A Delsarte–Yudin test of the 2-element subsets of 9 objects with all antipodes as a ground state of 1/r on S⁷

N = 72 classical particles lie on the unit sphere in ℝ⁸, and r is the chord between two. The energy E sums 1/r over all 2556 pairs, and E₀ is its minimum. The candidate is the vectors in ℝ⁹ with 2 entries 7 and 7 entries −2, normalized, in the hyperplane of zero sum, together with their negatives.

Bounds are rounded outwards (lower ones down, upper ones up). Unlike other decimals, differences from a bound (also as percentages) use its printed value, and shares of the slack are rounded so that they add up.

Each has squared length 126. Moving j of the positive entries, in C(2, j) C(7, j) ways, lowers the dot product by 81j, so the inner product of the unit vectors is 1 − (9/14)j. The negatives repeat each count with the opposite sign.

With t = x·y = 1 − r²/2, a pair has f(t) = 1/(2 − 2t)^(1/2). The zonal polynomials of S⁷ are P₁ = t, P₂ = (8t² − 1)/7, P₃ = (10t³ − 3t)/7, P₄ = (40t⁴ − 20t² + 1)/21, P₅ = (56t⁵ − 40t³ + 5t)/21, … Decimals are calculated from unrounded values, and then rounded.
t | partners n | f | P₂ | P₃ | P₄ | P₅
−1 | 1 | 0.5 | 1 | −1 | 1 | −1
−5/14 | 14 | 0.60697698 | 1/343 | 845/9604 | −1441/33614 | −925/67228
−2/7 | 21 | 0.62360956 | −17/343 | 214/2401 | −293/16807 | −482/16807
2/7 | 21 | 0.83666003 | −17/343 | −214/2401 | −293/16807 | 482/16807
5/14 | 14 | 0.8819171 | 1/343 | −845/9604 | −1441/33614 | 925/67228
So E/N = ½ Σ n f = 26.005089. The candidate's structure factors S_k = 1 + Σ n P_k are S₁ = 0, S₂ = 0, S₃ = 0, S₄ = 162/2401, S₅ = 0, so it's a 3-design. Any configuration's S_k are sums of squares, and for h = Σ c_k P_k,
2E/N = 72c₀ − h(1) + Σ n (f − h) + Σ_(k≥1) c_k S_k.
A bound needs h ≤ f and c₁, c₂, … ≥ 0.

In an ideal 4-design, the 71 partners would have Σt = −1, Σt² = 8, Σt³ = −1, Σt⁴ = 17/10. Radau quadrature puts them at −1 and the roots of 10t² − 1, that is at −1, −0.3162, 0.3162, with weights 1, 35, 35. Let h touch f nearby. The divided differences of f at −1, −4/13, −4/13, 4/13, 4/13 are
order 0: 0.5, 0.61834694, 0.61834694, 0.84983659, 0.84983659
order 1: 0.17094558, 0.23642677, 0.37617067, 0.61377087
order 2: 0.094583939, 0.22708383, 0.38610032
order 3: 0.10132345, 0.25840179
order 4: 0.12011873
Newton's products expand as
t + 1 = 1 + P₁
(t + 1)(t + 4/13) = 45/104 + (17/13) P₁ + (7/8) P₂
(t + 1)(t + 4/13)² = 401/1352 + (1707/1690) P₁ + (147/104) P₂ + (7/10) P₃
(t + 1)(t + 4/13)²(t − 4/13) = 6151/175760 + (5899/21970) P₁ + (1687/2704) P₂ + (119/130) P₃ + (21/40) P₄
So h = 0.74612737 + 0.42922713 P₁ + 0.30091868 P₂ + 0.18088125 P₃ + 0.063062334 P₄. The slack f − h = (t + 1)(t + 4/13)²(t − 4/13)² f⁽⁵⁾(ξ)/120 is nonnegative, like every derivative of f. Hence E₀/N ≥ (72c₀ − h(1))/2 ≈ (72 × 0.74612737 − 1.7202168)/2, and
26.00047 ≤ E₀/N ≤ 26.00509.

These bounds differ by 0.00462, which is 0.65% of the 0.711 saved over random positions. Of the slack, 8.6% comes from t = −5/14, 2.3% from t = −2/7, 7.3% from t = 2/7, 35.7% from t = 5/14 and 46.1% from S₄. The best of 100 numerical descents has the candidate's energy, to 0.01% of the gap, so its optimality is left open here.

Lower degrees give 24.9 (degree 1, contacts at −0.014), 25.55 (degree 2, contacts at −1, 0.1) and 25.961 (degree 3, contacts at −0.393, 0.282).